Cutting a C₂₃H₁₅ cation with five hexagons into fragments: lower bounds in the Hubbard model

The neutral parent is C₂₃H₁₅, with the SMILES [CH2]c1ccc2ccc3ccc(-c4ccccc4)c4ccc1c2c34. Its 23 carbons, numbered in that order, have one π orbital each, and the 27 bonds are 1–2–…–17, 18–19–20–21–22–23, 2–21, 5–22, 8–23, 11–18, 12–17 and 18–23. The Hamiltonian is H = −t Σ hᵢⱼ + U Σ nᵢ↑nᵢ↓, where hᵢⱼ = Σσ (c†ᵢσ cⱼσ + h.c.) hops along a bond. Here t = 1 and U = 4, so energies are in units of t.

We bound E₀, the lowest energy of this finite lattice model with 22 π electrons, using interacting pieces of at most six atoms.

Bounds are rounded outwards (lower ones down, upper ones up), unless marked “about”. Gaps and percentages come from the printed numbers.

From above, the best determinant found, which breaks spin symmetry with |n↑ − n↓| up to 0.88, gives −13.302 and a matrix-product state of bond dimension 300 gives E₀ ≤ −16.478, with a hopping energy of −26.2. For a lower bound, put xᵢ = nᵢ − 1 and qᵢ = xᵢ²/2. Since Σxᵢ = −1, the on-site terms equal 4Σqᵢ − 2, and any multiple μ(Σxᵢ + 1) can be subtracted. If H is cut into pieces, E₀ is at least the sum of their lowest eigenvalues, each taken over all electron numbers N and spins S (Anderson's bound).

Start with the bonds. Each term is shared equally among those of the 27 pieces that contain it. Here μ = −2.4, which leaves a constant of 0.4. Like pieces share a row.

piece | how many | N, S | energy ≥
−h₁₂ + 4q₁ + (4/3)q₂ + 2.4x₁ + 0.8x₂ | 1 | 1, 1/2 | −1.276
−h₂₃ + (4/3)q₂ + 2q₃ + 0.8x₂ + 1.2x₃ | 10 | 2, 0 | −1.350
−h₂,₂₁ + (4/3)(q₂ + q₂₁) + 0.8(x₂ + x₂₁) | 8 | 2, 0 | −1.442
−h₃₄ + 2(q₃ + q₄) + 1.2(x₃ + x₄) | 8 | 2, 0 | −1.237

So E₀ ≥ 0.4 − 1.276 − 10×1.350 − 8×1.442 − 8×1.237 = −35.808. The pieces' ground states disagree: ⟨q₂⟩ is 0.158 in {2, 3} but 0.217 in {1, 2} (the symmetry-averaged trial state has 0.134). Moving a little of a term to the piece where it contributes the higher energy raises the sum.

The next table tunes the shares, then adds a free-electron piece that spans the whole graph (its minimum is −Σ|one-electron levels|), and then lets overlapping pieces trade terms Sᵢ·Sⱼ, xᵢxⱼ and longer hops that cancel in the sum. Each entry has its own tuned μ. A piece that lies inside a larger one is dropped. A linking piece is a bond that those rings miss, with its neighbours if that makes at most six.

pieces | how many | atoms in each | equal | tuned | free piece | trades | gap/hopping energy | seconds
bonds | 27 | 2 | −35.79 | −35.57 | −27.08 | −27.08 | 40% | 6.5
stars (an atom and its neighbours) | 22 | 3–4 | −22.05 | −20.12 | −20.12 | −20.04 | 14% | 9.4
connected triples | 40 | 3 | −24.70 | −23.23 | −22.42 | −22.14 | 22% | 21
hexagons with linking pieces | 7 | 4–6 | −20.10 | −19.39 | −19.32 | −19.07 | 9.9% | 39
connected sets of four | 69 | 4 | −24.42 | −19.60 | −19.60 | −19.16 | 10% | 250
bonds with all their neighbours | 26 | 4–6 | −21.71 | −19.11 | −19.11 | −18.50 | 7.7% | 150

For the bonds with all their neighbours, the three steps remove 50%, 0% and 12% of the equal shares' gap. Without the free piece, the tuned bonds do worse than simply dropping U, which gives about −31.79.

Here is a whole certificate on the hexagons with linking pieces, with the shares from the column “tuned” rounded. Here μ = −1.2, which leaves a constant of −0.8. A piece's slack is its mean in the trial state less its bound.

piece | copies | N, S | energy ≥ | slack
−h₁₂ − 0.6h₂₃ − 0.7h₂,₂₁ + 4q₁ + 3.3q₂ + 0.5q₃ + 0.4q₂₁ + 1.2x₁ + 0.8x₂ + 0.2x₃ + 0.1x₂₁ | 1 | 3, 1/2 | −1.584 | 0.226
−0.4(h₂₃ + h₅,₂₂) − 0.3(h₂,₂₁ + h₂₁,₂₂) − (h₃₄ + h₄₅) + 0.7q₂ + 3.5q₃ + 4q₄ + 1.9q₅ + q₂₁ + 0.8q₂₂ + 0.4x₂ + x₃ + 1.2x₄ + 0.5x₅ + 0.3(x₂₁ + x₂₂) | 1 | 5, 1/2 | −2.399 | 0.526
−(h₅₆ + h₆₇ + h₇₈) − 0.6(h₅,₂₂ + h₈,₂₃) − 0.4h₂₂,₂₃ + 2.1(q₅ + q₈) + 4(q₆ + q₇) + 1.2(q₂₂ + q₂₃) + 0.7(x₅ + x₈) + 1.2(x₆ + x₇) + 0.5(x₂₂ + x₂₃) | 1 | 5, 1/2 | −3.367 | 0.602
−(h₈₉ + h₉,₁₀) − 0.4(h₈,₂₃ + h₁₀,₁₁) − 0.3(h₁₁,₁₈ + h₁₈,₂₃) + 1.9q₈ + 4q₉ + 3.5q₁₀ + 0.7q₁₁ + q₁₈ + 0.8q₂₃ + 0.5(x₈ + x₁₁) + 1.2x₉ + x₁₀ + 0.4x₁₈ + 0.3x₂₃ | 1 | 5, 1/2 | −2.450 | 0.462
−0.6h₁₀,₁₁ − h₁₁,₁₂ − 0.7h₁₁,₁₈ − 0.3(h₁₂,₁₃ + h₁₂,₁₇) + 0.5q₁₀ + 3.3q₁₁ + 2.4q₁₂ + 0.3(q₁₃ + q₁₇) + 0.6q₁₈ + 0.2x₁₀ + 0.7x₁₁ + 0.4x₁₂ + 0.1(x₁₃ + x₁₇ + x₁₈) | 1 | 4, 0 | −2.019 | 0.446
−0.7(h₁₂,₁₃ + h₁₂,₁₇) − (h₁₃,₁₄ + h₁₄,₁₅ + h₁₅,₁₆ + h₁₆,₁₇) + 1.6q₁₂ + 3.7(q₁₃ + q₁₇) + 4(q₁₄ + q₁₅ + q₁₆) + 0.8x₁₂ + 1.1(x₁₃ + x₁₇) + 1.2(x₁₄ + x₁₅ + x₁₆) | 1 | 5, 1/2 | −3.440 | 0.140
−(h₁₈,₁₉ + h₁₉,₂₀ + h₂₀,₂₁) − 0.7(h₁₈,₂₃ + h₂₁,₂₂) − 0.6h₂₂,₂₃ + 2.4q₁₈ + 4(q₁₉ + q₂₀) + 2.6q₂₁ + 2(q₂₂ + q₂₃) + 0.7x₁₈ + 1.2(x₁₉ + x₂₀) + 0.8x₂₁ + 0.4(x₂₂ + x₂₃) | 1 | 6, 0 | −3.483 | 0.661

So E₀ ≥ −0.8 − 1.584 − 2.399 − 3.367 − 2.450 − 2.019 − 3.440 − 3.483 = −19.542. The slacks add up to 3.063, which is this certificate's gap up to rounding, and 22% of that lies in the piece on {18, 19, 20, 21, 22, 23}. The best entry in the table of all the cuts gives −18.50 ≤ E₀ ≤ −16.478.